The transverse-field Ising model on an 11-site fragment of the face-centred cubic lattice, at Γ = 3

With Pauli matrices on 11 sites, H = C − Γ Σ Xᵢ and C = Σ J ZᵢZⱼ over 24 bonds:
J = −1 on 1–3, 1–4, 2–3, 2–6, 3–4, 3–5, 3–6, 3–7, 4–6, 4–7, 4–8, 4–9, 5–7, 6–7, 6–8, 6–10, 7–9, 7–10, 8–9, 8–10, 8–11, 9–10, 9–11, 10–11
Bound the lowest energy E₀.

Bounds are rounded outwards (lower ones down, upper ones up), and the values g(b) are rounded down before they are summed. Errors come from the printed bounds.

C is least, −24, in 2 configurations, such as all up. So −24 − 11×3 = −57 ≤ E₀ ≤ −33, the energy with every X = 1. Give each site half of its bonds' energy, of size at most ½Σ|J|. Xᵢ anticommutes with that, so E₀ ≥ −3×√(3² + 1²) − √(3² + 1.5²) − 3×√(3² + 2.5²) − 4×√(3² + 3²) ≥ −41.527.

No off-diagonal element is positive, so E₀ ≥ min Hψ/ψ over configurations, for any ψ > 0 (Barta). Take ψ = r^(C/2) with r = 0.833. If flipping site i raises C by 2bᵢ, then Hψ/ψ = Σ g(bᵢ) with g(b) = −b/2 − 3×0.833ᵇ, which is at least −4.003 at b = 6, −3.704 at 5, −3.445 at 4, −3.235 at 3, −3.082 at 2, −2.999 at 1, −3 at 0, −3.102 at −1, −3.324 at −2, −3.691 at −3, −4.231 at −4, −4.98 at −5, −5.98 at −6. The worst configuration at each value of C:
C | configurations | down spins of the worst | Hψ/ψ
−24 | 2 | {} | 4g(6) + 3g(5) + g(3) + 3g(2) ≥ −39.605
−20 | 6 | {1} | 2g(6) + 3g(5) + 2g(4) + g(3) + 2g(2) + g(−2) ≥ −38.731
−18 | 2 | {1…10} | 4g(6) + 3g(3) + 3g(2) + g(−3) ≥ −38.654
−16 | 6 | {1,2} | g(6) + 3g(5) + 2g(4) + g(3) + 2g(2) + 2g(−2) ≥ −38.052
−14 | 12 | {8} | 2g(6) + 2g(4) + 2g(3) + 3g(2) + g(1) + g(−5) ≥ −38.591
−12 | 38 | {3} | 3g(5) + 3g(4) + g(3) + 3g(0) + g(−6) ≥ −39.662
−10 | 30 | {1,8} | g(6) + 2g(4) + 2g(3) + 3g(2) + g(1) + g(−2) + g(−5) ≥ −37.912
−8 | 90 | {2,4} | g(5) + g(4) + 3g(3) + 3g(2) + g(0) + g(−2) + g(−6) ≥ −38.404
−6 | 104 | {1,2,4…10} | 3g(4) + 3g(3) + 3g(0) + g(−3) + g(−6) ≥ −38.711
−4 | 162 | {2,4,5} | g(5) + 3g(3) + 2g(2) + 2g(0) + 2g(−2) + g(−6) ≥ −38.201
−2 | 318 | {3,8} | g(4) + 2g(3) + 2g(2) + g(1) + 3g(0) + g(−5) + g(−6) ≥ −39.038
0 | 306 | {1,2,3,5…9} | g(4) + 4g(2) + g(0) + 3g(−1) + g(−3) + g(−6) ≥ −37.75
2 | 396 | {1,7,8} | 3g(2) + 3g(1) + 2g(0) + g(−2) + g(−5) + g(−6) ≥ −38.527
4 | 306 | {3,8,9} | 2g(2) + g(1) + 4g(0) + g(−1) + 2g(−3) + g(−6) ≥ −37.627
6 | 162 | {1,2,7,8} | 3g(1) + 4g(0) + 2g(−2) + g(−5) + g(−6) ≥ −38.605
8 | 108 | {1,3,6,7,8,9} | 4g(0) + 3g(−1) + 2g(−2) + g(−3) + g(−6) ≥ −37.625
So Barta's bound is E₀ ≥ −39.662.

The eigenvector certifies −36.92471 ≤ E₀ ≤ −36.92470. It has mean X ≈ 0.77, and weight ≈ 0.13 on the 2 minima of C. Optimized Barta and Rayleigh bounds, with sizes counted after symmetry, and errors from that upper end relative to the 3.9247 that it gains below −33:
  log ψ ∝ C (1 parameter): −39.646 (69%) and −36.640 (7.3%)
  a weight per bond (7 parameters): −39.091 (55%) and −36.658 (6.8%)
  + ZᵢZⱼ at distance 2 (13 parameters): −38.195 (32%) and −36.864 (1.5%)
  + all ZᵢZⱼ (16 parameters): −37.799 (22%) and −36.872 (1.3%)
  + any function of each bᵢ (28 parameters, 0.1 s): −37.154 (5.8%) and −36.9204 (0.11%)
Minimizing ⟨H⟩ subject only to ⟨O†O⟩ ≥ 0 needs no enumeration. It gives −37.511 (15%; 53 moments) with O spanned by 1 and single Paulis, −37.511 (15%; 134 moments) with bond ZZ too and −36.971 (1.2%; 883 moments, 1 s) with all bond strings.

The two simple lower bounds at other fields, each retuned:
Γ | anticommutation ≥ | r | Barta ≥ | E₀ ≤
0.25 | −24.20 | 0.53 | −24.31 | −24.09
1 | −26.78 | 0.68 | −26.54 | −25.52
10 | −112.95 | 0.948 | −111.54 | −110.68